Two-electron density-matrix bounds for triplet CoN, (14e, 10o)

The bond length is set to 1.54 Å. H is the Coulomb Hamiltonian of 14 electrons in the 10 natural orbitals of a ³B₁ CASSCF/cc-pVDZ solution, with 10 inner orbitals (6 a₁, 2 b₁, 2 b₂) kept full. This finite model is defined by its integrals in double precision, and its lower bounds say nothing about the continuum.

Orbitals (C2v labels; main atomic weights):
1 (a₁): N 2sσ
2 (a₂): Co 3dδ
3 (a₁): σ; Co 4s 50%, N 2p 33%
4 (b₁): π; Co 3d 55%, N 2p 44%
5 (a₁): σ; Co 3d 62%, N 2p 35%
6 (b₂): π; Co 3d 61%, N 2p 38%
7 (b₁): π*; N 2p 52%, Co 3d 45%
8 (a₁): Co 3dδ
9 (b₂): π*; N 2p 60%, Co 3d 38%
10 (a₁): σ*; Co 4s 41%, N 2p 31%

The determinant Φ with occupations |2222221100⟩ and unpaired spins up lies at −1435.5180 hartree. E is H's lowest triplet eigenvalue, in millihartree (mEh) from there, and −E will be called the correlation energy. How closely does each positivity condition bound E, and what does it forbid?

Energy bounds are rounded outwards (lower ones down, upper ones up). The gaps and percentages that follow come from the printed numbers, and are rounded down where marked ≥.

⟨H⟩ is linear in the one- and two-electron density matrices (the moments), so its minimum under conditions that every state obeys is a lower bound, here certified in interval arithmetic. The minimizing moments are called the optimum. With annihilators a, occupations n = a†a and their total N, ⟨B†B⟩ ≥ 0 for any linear combination B of monomials aa (D), a†a† (Q) or a†a (G). For aaa (T1) or a†aa (T2), the three-electron terms cancel in ⟨B†B + BB†⟩ ≥ 0. T2′ is ⟨B†B + CC†⟩ ≥ 0, where C is of type a†aa and B adds single annihilators to it. The moments are averaged over the triplet (Ψ's below, too), and obey the sum rules ⟨S²⟩ = 2 and ⟨X(N − 14)⟩ = 0 for X = 1 or a†a. So the 14 electrons form 27 singlet and 64 triplet pairs, and the 6 holes 5 and 10. The 755 distinct moments fill blocks of these sizes.
operators | A₁ | A₂ | B₁ | B₂
D, Q, spin 0 | 22 | 9 | 12 | 12
D, Q, spin 1 | 12 | 9 | 12 | 12
G, spin 0 | 34 | 18 | 24 | 24
G, spin 1 | 34 | 18 | 24 | 24
T1, spin 1/2 | 93 | 73 | 82 | 82
T1, spin 3/2 | 24 | 32 | 32 | 32
T2, spin 1/2 | 284 | 220 | 248 | 248
T2, spin 3/2 | 117 | 105 | 114 | 114

H couples Φ by V = 248 mEh to a function with occupations |2222201120⟩ that lies Δ = 467 above it, so those two alone reach about Δ/2 − √(V² + Δ²/4) = −107. Full CI (1,740 ³B₁ functions) gives a state Ψ with the leading weights |2222221100⟩ 0.758, |2222201120⟩ 0.049, |2221212110⟩ 0.032, |2222211110⟩ 0.028, |2222111111⟩ 0.027, |2221122101⟩ 0.022 and occupations 1.995, 1.988, 1.943, 1.913, 1.894, 1.760, 1.080, 1.010, 0.254, 0.163. Another triplet lies only about 5.2 mEh higher, so an optimum may resemble a mixture of states more than Ψ. Ψ proves E ≤ −266.8 and is numerically exact, so a lower bound's gap to that is its own slack. Among cheaper upper bounds, CISD (157 functions) gives −222, CISDT (654 functions) gives −233 and CISDTQ (1,342 functions) gives −263.5, with excitations counted by orbital occupations.

In the ladder, Pauli caps each spin orbital at one electron. An eigenvalue is the least value of a condition's mean square over B with coefficients of norm 1, and the last column has those below −10⁻⁵ of the next two conditions, at each optimum.
conditions | E ≥ | gap | gap over −E | seconds | eigenvalues
D | −21114 | 20847.2 | 7814% | 0.1 | Q −6.0, G −42
D+Pauli | −17723 | 17456.2 | 6543% | 0.2 | Q −1.0, G −11
DQ | −2338 | 2071.2 | 776% | 0.2 | G −1.9, T1 −0.50
DG | −472 | 205.2 | 77% | 0.4 | Q −0.27, T1 −0.19
DQG | −333.9 | 67.1 | 25% | 0.4 | T1 −0.061, T2 −0.064
DQG+T1 | −326.4 | 59.6 | 22% | 0.9 | T2 −0.062, T2′ −0.073
DQG+T2 | −301.9 | 35.1 | 13% | 6.0 | T1 −0.030, T2′ −0.027
DQG+T1+T2 | −300.7 | 33.9 | 13% | 6.8 | T2′ −0.027
DQG+T1+T2′ | −286.9 | 20.1 | 7.5% | 7.8 | –

D alone lets orbital 5 [σ] hold 5.45 electrons, and Pauli closes 16% of the D gap.

The D+Pauli optimum violates Q, for example on orbital 8 [Co 3dδ]. For B = a†₈↑a†₈↓, B†B = (1−n₈↑)(1−n₈↓) = 1 − n₈↑ − n₈↓ + n₈↑n₈↓ has the mean 0.001 in Ψ, but −0.979 in that optimum. In all, Q closes 88% of the D+Pauli gap. Imposing this inequality alone gives E ≥ −17689, or 0.2% of the gain from Q.

The DQ optimum violates G, for example on orbitals 5 [σ], 8 [Co 3dδ] and 10 [σ*]. Take B₁ = a†₅↑a₈↓ and B₂ = a†₁₀↑a₈↓.
rounded mean of | Ψ | DQ
B₁†B₁ = (1−n₅↑)n₈↓ = n₈↓ − n₅↑n₈↓ | 0.027 | 0.005
B₂†B₂ = n₈↓(1−n₁₀↑) = n₈↓ − n₈↓n₁₀↑ | 0.462 | −0.029
B₁†B₂ = −n₈↓a†₁₀↑a₅↑ | 0.019 | 0.463
The last column's −0.029 for B₂ is already impossible, and the cross term makes it worse. For B = B₁ − B₂, ⟨B†B⟩ = 0.005 − 0.029 − 2×0.463 = −0.950, against 0.451 in Ψ. In all, G closes 97% of the DQ gap. Imposing this 2×2 block alone gains next to nothing. All of G on these 3 orbitals gives E ≥ −2334, or 0.2% of the gain from G.

The DG optimum violates Q, for example on orbital 2 [Co 3dδ]. For B = a†₂↑a†₂↓, B†B = (1−n₂↑)(1−n₂↓) = 1 − n₂↑ − n₂↓ + n₂↑n₂↓ has the mean 0.001 in Ψ, but −0.123 in that optimum. In all, Q closes 67% of the DG gap. Imposing this inequality alone gives E ≥ −464.5, or 5.4% of the gain from Q.

The DQG optimum violates T1, for example on orbitals 4 [π] and 7 [π*]. For B = a₇↓a₇↑a₄↑ (braces are anticommutators), {B†, B} = n₄↑n₇↑n₇↓ + (1−n₄↑)(1−n₇↑)(1−n₇↓) = 1 − n₄↑ − n₇↑ − n₇↓ + n₄↑n₇↑ + n₄↑n₇↓ + n₇↑n₇↓ has the mean 0.043 in Ψ, but −0.055 in that optimum. In all, T1 closes 11% of the DQG gap. Imposing this inequality alone gives E ≥ −333.4, or 6.7% of the gain from T1. All of T1 on these 2 orbitals gives E ≥ −333.4, or 6.7% of that gain.

The DQG optimum violates T2, for example on orbitals 4 [π], 5 [σ], 7 [π*] and 10 [σ*]. Take B₁ = a†₅↓a₇↑a₄↓ and B₂ = a†₁₀↓a₇↓a₇↑.
rounded mean of | Ψ | DQG
{B₁†, B₁} = n₄↓(1−n₅↓)n₇↑ + (1−n₄↓)n₅↓(1−n₇↑) = n₅↓ − n₄↓n₅↓ + n₄↓n₇↑ − n₅↓n₇↑ | 0.029 | 0.037
{B₂†, B₂} = n₇↑n₇↓(1−n₁₀↓) + (1−n₇↑)(1−n₇↓)n₁₀↓ | 0.056 | 0.005
{B₁†, B₂} = −[n₇↑ + (1−n₇↑)]a†₄↓a†₁₀↓a₇↓a₅↓ = −a†₄↓a†₁₀↓a₇↓a₅↓ | 0.017 | 0.049
In the last column the cross term's size exceeds the Cauchy–Schwarz limit √(0.037×0.005) = 0.014. For B = B₁ − B₂, ⟨B†B + BB†⟩ = 0.037 + 0.005 − 2×0.049 = −0.056, against 0.051 in Ψ. In all, T2 closes 48% of the DQG gap. Imposing this 2×2 block alone gives E ≥ −333.4, or 1.6% of the gain from T2. All of T2 on these 4 orbitals gives E ≥ −332.0, or 5.9% of that gain.

The DQG+T1 optimum violates T2, for example on orbitals 6 [π] and 7 [π*]. Take B₁ = n₆↑a₇↑, B₂ = n₆↓a₇↑ and B₃ = a†₆↓a₇↓a₆↑.
rounded mean of | Ψ | DQG+T1
{B₁†, B₁} = n₆↑n₇↑ + n₆↑(1−n₇↑) = n₆↑ | 0.880 | 0.887
{B₂†, B₂} = n₆↓n₇↑ + n₆↓(1−n₇↑) | 0.880 | 0.887
{B₃†, B₃} = n₆↑(1−n₆↓)n₇↓ + (1−n₆↑)n₆↓(1−n₇↓) | 0.044 | 0.011
{B₁†, B₂} = n₆↑n₆↓n₇↑ + n₆↑n₆↓(1−n₇↑) = n₆↑n₆↓ | 0.830 | 0.846
{B₁†, B₃} = −a†₆↓a₇↓a₆↑a†₆↑a†₇↑a₆↑ = a†₆↓a†₇↑a₇↓a₆↑ | 0.006 | 0.030
{B₂†, B₃} = −a†₆↓a†₇↑a₆↓a†₆↓a₇↓a₆↑ = −a†₆↓a†₇↑a₇↓a₆↑ | −0.006 | −0.030
For B = B₁ − B₂ − 2B₃, the last column gives ⟨B†B + BB†⟩ = 0.887 + 0.887 + 4×0.011 − 2×0.846 − 4×0.030 − 4×0.030 = −0.114, against 0.228 in Ψ. In all, T2 closes 43% of the DQG+T1 gap. Imposing this 3×3 block alone gains next to nothing. All of T2 on these 2 orbitals gives E ≥ −326.2, or 0.8% of the gain from T2.

T2′ closes 41% of the DQG+T1+T2 gap. Its eigenvalue −0.027 at that optimum belongs to B = 0.76 a₆↑ + 0.21 a†₆↓a₉↓a₉↑ − 0.17 a†₈↓a₉↓a₈↑ − 0.16 a†₂↓a₉↓a₂↑ − 0.15 n₄↑a₆↑ + …

The optima's moments, here and above, are uncertified. In this selection, n with no arrow counts both spins, and S is an orbital's spin.
rounded mean of | Ψ | DQG+T1+T2′ | DQG+T1 | DQG | DQ
n₁ | 1.995 | 1.995 | 1.992 | 1.995 | 1.946
n₂ | 1.988 | 1.839 | 1.758 | 1.753 | 1.936
n₃ | 1.943 | 1.898 | 1.836 | 1.856 | 1.726
n₄ | 1.913 | 1.816 | 1.834 | 1.822 | 1.503
n₅ | 1.894 | 1.872 | 1.861 | 1.851 | 1.162
n₆ | 1.760 | 1.766 | 1.774 | 1.793 | 1.115
n₇ | 1.080 | 0.766 | 0.880 | 0.792 | 1.385
n₈ | 1.010 | 1.376 | 1.340 | 1.337 | 1.138
n₉ | 0.254 | 0.480 | 0.519 | 0.612 | 0.930
n₁₀ | 0.163 | 0.192 | 0.208 | 0.189 | 1.160
a†₉↑a†₉↓a₆↓a₆↑ | −0.223 | −0.178 | −0.206 | −0.167 | −0.266
a†₁₀↑a†₁₀↓a₃↓a₃↑ | −0.140 | −0.141 | −0.187 | −0.204 | 0.041
a†₁₀↑a†₁₀↓a₅↓a₅↑ | −0.100 | −0.114 | −0.138 | −0.138 | −0.167
S₇·S₈ | 0.213 | 0.090 | 0.131 | 0.105 | 0.016
S₅·S₁₀ | −0.043 | −0.039 | −0.038 | −0.043 | −0.001

So −286.9 ≤ E ≤ −266.8. CISD provably holds at least 222/333.9 ≥ 66.4% of the correlation energy by DQG, and 222/286.9 ≥ 77.3% by DQG+T1+T2′.